Heat-bath dynamics of the paths of a 4-state Markov chain

A doubly infinite sequence of the letters a, b, c, d is a stationary Markov chain, whose transition matrix is [[1,2,1,1], [3,0,1,1], [2,2,1,0], [0,2,2,1]]/5. At rate 1 each site is redrawn given all the others. Bound the generator's gap Δ in equilibrium.

All bounds are rounded outwards (lower ones down, upper ones up). The percentage width comes from the printed bounds, as does the percentage after “at least”, which is rounded down.

Minus the generator is H = Σhᵢ, with projectors hᵢ = 1 − (conditional average over site i). In each context, with a dot for that site, the odds of a:b:c:d are
1:6:2:0 in a·a
1:0:1:1 in a·b
1:2:1:2 in a·c
1:2:0:1 in a·d
3:0:2:0 in b·a
3:0:1:1 in b·b
3:0:1:2 in b·c
3:0:0:1 in b·d
1:3:1:0 in c·a
2:0:1:0 in c·b
2:2:1:0 in c·c
1:1:0:0 in c·d
0:3:2:0 in d·a
0:0:2:1 in d·b
0:1:1:1 in d·c
0:2:0:1 in d·d
The moves connect all fillings of 2 or more sites, so only constants are invariant.

Path coupling gives Δ ≥ κ if a one-site difference between two copies always heals faster, by κ, than it spreads. The same update rule extends to forbidden configurations, so the copies may pass through those. The difference heals at rate 1, and spreads at the total variation by which it shifts a neighbour's law. When the site beyond is a, b, c, d, that is:
difference | left | right | worst total
a/b | 2/3, 1/5, 3/5, 3/5 | 2/3, 4/15, 1/3, 1/2 | 4/3
a/c | 7/18, 1/3, 1/5, 1/3 | 4/45, 1/3, 1/3, 1/4 | 13/18
a/d | 7/18, 2/5, 3/10, 2/5 | 8/45, 1/3, 1/6, 1/4 | 11/15
b/c | 1/3, 2/15, 2/5, 1/3 | 3/5, 1/5, 13/30, 1/2 | 1
b/d | 1/2, 1/5, 1/2, 2/3 | 3/5, 3/5, 1/2, 3/4 | 17/12
c/d | 1/4, 1/4, 1/5, 1/3 | 1/5, 2/3, 7/15, 1/2 | 1
So κ = 1 − 17/12 = −5/12, which fails.

On 2 free sites (in parentheses) between fixed ones, the slowest blocks of H are
a(10 fillings, from aa)a: characteristic polynomial x(x − 1)(x − 2)⁴(4050x⁴ − 16200x³ + 22615x² − 12830x + 2418), eigenvalues 0, 0.382, 0.815, 1, 1.19, …
a(aa,ab,ad,ba,bd,ca,cb,db,dd)d: [[59,−18,−9,−24,0,−8,0,0,0], [−9,42,−9,0,0,0,−12,−12,0], [−9,−18,54,0,−18,0,0,0,−9], [−4,0,0,21,−9,−8,0,0,0], [0,0,−9,−27,45,0,0,0,−9], [−4,0,0,−24,0,46,−18,0,0], [0,−12,0,0,0,−18,42,−12,0], [0,−12,0,0,0,0,−12,36,−12], [0,0,−9,0,−18,0,0,−24,51]]/36, characteristic polynomial x(x − 1)(x − 2)³(144x² − 288x + 133)(18x² − 36x + 11), eigenvalues 0, (6 − √14)/6, (12 − √11)/12, 1, (12 + √11)/12, …

A short certificate, checked exactly, is M = 0.48{h₁,h₂} + 0.52{h₂,h₃} + {h₁,h₃} + ΣᵢΣ_P aᵢ(P) Pᵢ ≥ 0, where h = ΣP, with one projector P for each context:
context | a₁, a₂, a₃ | 1 − Σa
a·a, d·d | 0.2, 0.5, 0.15 | 0.15
a·b | 0.15, 0.35, 0.35 | 0.15
a·c | 0.25, 0.45, 0.15 | 0.15
a·d | 0.2, 0.45, 0.2 | 0.15
b·a | −0.1, 0.5, 0.45 | 0.15
b·b | 0.1, 0.5, 0.25 | 0.15
b·c | 0.3, 0.2, 0.35 | 0.15
b·d | −0.2, 0.3, 0.75 | 0.15
c·a | 0.23, 0.38, 0.24 | 0.15
c·b | 0, 0.75, 0.1 | 0.15
c·c | 0.2, 0.41, 0.24 | 0.15
c·d | 0.1, 0.45, 0.3 | 0.15
d·a | 0.25, 0.4, 0.2 | 0.15
d·b | 0.1, 1, −0.25 | 0.15
d·c | 0.25, 0.5, 0.1 | 0.15
The anticommutators have total weight 1 at each distance up to 2, as in H², and farther terms commute and have products ≥ 0. So the translates of M add up to at most H² − 0.15H, and Δ ≥ 0.15.

The transfer matrix on a, b, c, d is [[1,2,1,1], [3,0,1,1], [2,2,1,0], [0,2,2,1]]/5. From (5x + 2)(x − 1)(25x² + 1) = 0 its top eigenvalue is 1, with left vector (30, 26, 21, 14) and right (1, 1, 1, 1). So P(aa) = 6/91, P(ab) = 12/91, P(ac) = 6/91, P(ad) = 6/91, P(ba) = 6/35, P(bc) = 2/35, P(bd) = 2/35, P(ca) = 6/65, P(cb) = 6/65, P(cc) = 3/65, P(db) = 4/65, P(dc) = 4/65, P(dd) = 2/65.

Upper bounds. A test function Σₓe^(ikx)uₓ gives Δ ≤ f/S, its Dirichlet form over its variance, per site. Below, [w] is 1 where the string w occurs and 0 elsewhere. For u = [b] at k = π, f sums probability × rate × |change|² over one direction of each move that contributes: a(b→a)a 36/455 × 1/9 × 1; a(b→a)c 12/455 × 1/6 × 1; a(b→a)d 12/455 × 1/4 × 1; a(c→b)a 12/455 × 2/3 × 1; a(c→b)c 6/455 × 1/3 × 1; a(d→b)c 12/455 × 1/3 × 1; a(d→b)d 6/455 × 1/2 × 1; c(b→a)a 18/325 × 1/5 × 1; c(b→a)c 6/325 × 2/5 × 1; c(b→a)d 6/325 × 1/2 × 1; c(c→b)a 6/325 × 3/5 × 1; c(c→b)c 3/325 × 2/5 × 1; d(c→b)a 8/325 × 3/5 × 1; d(c→b)c 4/325 × 1/3 × 1; d(d→b)c 4/325 × 1/3 × 1; d(d→b)d 2/325 × 2/3 × 1. S is the Fourier sum of the covariances at all distances, and both come from unrounded values. The best few distinct bounds from each length of string, with k the best multiple of π/2 or π/3 for each u:
u | mean | covariance at distance 0, 1, … | k | S | f | Δ ≤
[b] | 2/7 | 10/49, −4/49, 8/245 | π | 10/21 | 0.127 | 0.267
[a] − [b] | 4/91 | 5080/8281, −0.239, 0.0948 | π | 5000/3549 | 1882/4875 | 0.275
[b] − [c] | 5/91 | 4252/8281, −0.106, 0.0335 | π | 3022/3549 | 0.394 | 0.463
[b] − [d] | 12/91 | 3496/8281, −872/8281, 0.0327 | π | 2666/3549 | 739/2625 | 0.375
[ab] | 12/91 | 948/8281, −144/8281, 0.0143 | π | 236/1183 | 186/1625 | 0.574
[ba] | 6/35 | 174/1225, −36/1225, 72/6125 | π | 6/25 | 423/3250 | 141/260
Optimizing u on 2, 3, 4, 5 sites (9, 29, 94, 305 parameters, 0.5 s) gives Δ ≤ 0.244, 0.2295, 0.22915, 0.22912 at k = π.

Lower bounds. Let εₘ be the least nonzero level of m consecutive terms with the worst fixed boundary. Terms more than 1 apart commute, so their products are ≥ 0, and ‖h‖ ≤ 1. Squaring the block and adding its translates, as Knabe did, then gives Δ ≥ (mεₘ − 1)/(m − 1). Gosset and Mozgunov's weights j(m + 1 − j) on the terms give (25/21)(ε₄ − 1/5) at m = 4. More flexibly, a semidefinite program makes Σᵢⱼhᵢhⱼ/(m − |i − j|) − γΣhᵢ/m + Y⊗1 − 1⊗Y ≥ 0 on the block, where Y acts on the excited states of m − 1 terms, within each class of strings that they connect. Over all translates Y cancels and only distant products are missing, so H² ≥ γH and Δ ≥ γ.
m | largest matrix | εₘ ≥ | that boundary | Knabe | Gosset–Mozgunov | unknowns in Y | γ | seconds
2 | 13 | 0.3763 | a…d | none | none | 37 | fails (≈ −0.066) | 0.06
3 | 42 | 0.3030 | a…d | none | 1/240 | 534 | 0.199 | 0.3
4 | 136 | 0.2831 | a…d | 0.0441 | 0.0989 | 6104 | 0.22838 | 48

What mattered at m = 3. Each version of that inequality is limited by a worst block state (uncertified), whose products at distance 0, 1, … add up to about the best γ, in units of its energy. With Y = 0 it has 26, 53, 21% of its energy on successive terms, whereas Y forces equal shares.
version | % of its energy in the leading contexts | products by distance | γ
Y = 0 | a·d: 19, a·a: 18, c·d: 18, c·a: 12, the rest: 33 | 1.0000, −1.0559, 0.0564 | 0.000534
no products beyond distance 1 | c·a: 22, a·a: 18, c·c: 12, a·c: 12, the rest: 36 | 1.000, −1.029 | none
full | c·a: 20, a·a: 17, a·c: 12, c·c: 10, the rest: 41 | 1.000, −0.837, 0.036 | 0.199

So 0.22838 ≤ Δ ≤ 0.22912, a width of 0.32% of the upper bound. The level ε₄ exceeds Δ by at least 23%.